Four protons and four neutrons in the 0f7/2 shell with a hexadecapole force: bounds on the lowest I = 2, T = 0 level

Four protons and four neutrons occupy one j = 7/2 orbit, a finite basis of 16 states. In MeV,
H = −n₀ − 0.37 n₁ + 0.33 n₂ + 0.44 n₃ − 0.11 n₄ − 0.45 n₅ + 0.33 n₆ − 0.07 n₇,
where n_J counts the pairs of angular momentum J = 0, …, 7 (isospin 1 for even J, 0 for odd). The pair energies are those of a pure hexadecapole–hexadecapole attraction, rounded. Bound E, the lowest of the 13 levels with total spin I = 2 and isospin T = 0.

Bounds are rounded outwards (lower ones down, upper ones up), and the certificate's collected terms down. Gaps and percentages come from the printed numbers.

⟨H⟩ depends only on the mean n_J ≥ 0, so minimizing it under any conditions that every state obeys bounds E from below. There are 8·7/2 = 28 pairs, so E ≥ 28·(−1) = −28. Written as a sum over pairs, T² fixes Y = n₀ + n₂ + n₄ + n₆ at T(T + 1)/2 + 3·8·6/8 = 18. Likewise I² fixes X = 2 n₁ + 6 n₂ + 12 n₃ + 20 n₄ + 30 n₅ + 42 n₆ + 56 n₇ at I(I + 1) + 8·6·j(j + 1) = 6 + 756 = 762. These sum rules give −12.31, at n₀ = 277/21, n₆ = 101/21 and n₇ = 10.

The square of the rank-k multipole operator (k = 2, …, 7) can't be negative. Recoupled into pairs, it is G_k = 8 + 2 Σ R_k(J) n_J ≥ 0, with R_k(J) = −8(−1)^J{7/2 7/2 J; 7/2 7/2 k} (a 6j symbol). The isovector one (k ≥ 1) is G′_k = 24 + 2 (Σ_(J even) − 3 Σ_(J odd)) R_k(J) n_J ≥ 0. The SO(5) quasi-spin Casimir gives n₀ = [(8 − v)(14 − v)/4 + t(t + 1)]/8 at seniority v and reduced isospin t. State counting allows (v, t) = (2, 1), (4, 2), (4, 0), (6, 1) and (8, 0), with n₀ = 5/2, 2, 5/4, 3/4 and 0, so n₀ ≤ 5/2.

Of these 14 inequalities the minimum violates eight. Each step imposes the violated one that raises the bound most. Only the closest runners-up are named, and bounds come from the unrounded minima.
1. Imposing n₀ ≤ 5/2 gives E ≥ −6.49, at n₀ = 5/2, n₄ = 31/2, n₅ = 54/13 and n₇ = 76/13. In its place, G₇ (which was −18) would give −6.79, G₅ (which was −19) would give −7.28 and G′₁ (which was −46) would give −9.23.
2. G₅ = 8 − (6006 n₀ + 286 n₁ − 3146 n₂ + 78 n₃ + 2678 n₄ − 2178 n₅ + 742 n₆ − 98 n₇)/3003 is −7.62 there. Imposing G₅ ≥ 0 gives E ≥ −5.76, at n₀ = 5/2, n₄ = 391/42, n₅ ≈ 9.39, n₆ = 130/21 and n₇ ≈ 0.608. In its place, G′₅ (which was −4.4) would give −6.03 and G′₁ (which was −18) would give −6.10.
3. G′₅ = 24 − (6006 n₀ − 858 n₁ − 3146 n₂ − 234 n₃ + 2678 n₄ + 6534 n₅ + 742 n₆ + 294 n₇)/3003 is −11.3 there. Imposing G′₅ ≥ 0 gives E ≥ −4.51, at n₀ = 5/2, n₂ ≈ 2.531, n₄ ≈ 10.000, n₅ ≈ 5.304, n₆ ≈ 2.970 and n₇ ≈ 4.696. In its place, G₂ (which was −6.6) would give −5.08.
4. G′₁ = 24 − (126 n₀ − 354 n₁ + 102 n₂ − 234 n₃ + 46 n₄ − 18 n₅ − 42 n₆ + 294 n₇)/63 is −10.8 there. Imposing G′₁ ≥ 0 gives E ≥ −4.30, at n₀ = 5/2, n₁ = 71/98, n₂ ≈ 2.00, n₄ ≈ 8.93, n₅ ≈ 5.44, n₆ ≈ 4.57 and n₇ ≈ 3.84. In its place, G₇ (which was −0.62) would give −4.44.
Now all 14 hold. For a certificate, subtract the conditions with rounded multipliers, collect terms, and give all 28 pairs the lowest coefficient:
H ≥ H − 0.33 (5/2 − n₀) − 0.1517 G₅ − 0.1547 G′₅ − 0.01861 G′₁ − 0.504 (Y − 18) − 0.009839 (X − 762)
≥ 10.3712 − 0.5240 n₀ − 0.5241 n₁ − 0.5239 n₂ + 0.2446 n₃ − 0.5240 n₄ − 0.5240 n₅ − 0.5240 n₆ − 0.5240 n₇
≥ 10.3712 − 28·0.5241 ≥ −4.31. The unrounded certificate, which isn't printed, proves the stronger −4.30.
Leaving out one group at a time, the linear program falls to −5.25 without the odd-rank G_k, to −5.08 without the G′_k and to −4.55 without seniority, and can spare the even-rank G_k.

Trial states in this sector bound E from above. One of greatest G₂, with n_J ≈ 2.14, 1.30, 4.63, 1.89, 4.56, 1.70, 6.67, 5.12, gives E ≤ 0.32. The best I = 2, T = 0 vector in 361 determinants (50 ms), with n_J ≈ 1.84, 1.07, 2.66, 1.02, 7.72, 4.17, 5.78, 3.74, gives E ≤ −1.99. The best vector's excess of 2.32 MeV over −4.31 comes from the certificate's terms (multiplier times value in the unrounded state), led by 0.1547·5.73 for G′₅ (38%), 0.7687·1.02 for n₃ (34%), 0.1517·1.80 for G₅ (12%), 0.33·0.658 for (5/2 − n₀) (9%) and 0.01861·7.76 for G′₁ (6%). The other 1% is rounding and smaller terms.

For O of the form a†a†a† (T1) or a†a†a (T2), the three-body terms of O†O + OO† ≥ 0 cancel, which leaves 37 matrix conditions on the n_J, of size ≤ 8. Step 4 violates 23, above all T2 at rank 5/2 and isospin 1/2. That one implies −51 n₀ + 120 n₁ + 50 n₂ + 155 n₃ − 26 n₄ + 4 n₆ − 19 n₇ ≥ 0, where step 4 has −227, and this cut alone gives −3.78. With all 37, a minimum (uncertified) has n_J ≈ 2.50, 1.23, 2.47, 0.65, 6.78, 4.47, 6.25, 3.65.
conditions | E ≥ | gap | time
sum rules | −12.31 | 303% | <1 ms
linear program | −4.30 | 68% | 2 ms
+ T1 | −2.96 | 28% | 30 ms
+ T2 | −2.81 | 24% | 60 ms
Gaps to the upper bound are shares of the 3.41 MeV of binding below 1.42, the mean energy of all T = 0 states. So −2.81 ≤ E ≤ −1.99 MeV, with the lower bound from the T2 row, whose own certificate isn't printed.

Adding ⟨H⟩ ≤ −1.99 and extremizing each n_J encloses its mean in the true lowest state.
J | linear program | + T1, T2
0 | 0.16 to 2.50 | 1.17 to 2.50
1 | 0.00 to 4.39 | 0.39 to 2.22
2 | 0.00 to 4.93 | 2.25 to 3.36
3 | 0.00 to 2.55 | 0.41 to 1.64
4 | 4.06 to 13.53 | 5.43 to 9.22
5 | 1.27 to 8.27 | 2.75 to 5.77
6 | 2.39 to 9.27 | 4.86 to 7.37
7 | 1.00 to 5.92 | 2.63 to 4.78
An average state of this isospin has n₀ = 9/14, so the lowest one has at least 1.8 times as many J = 0 pairs.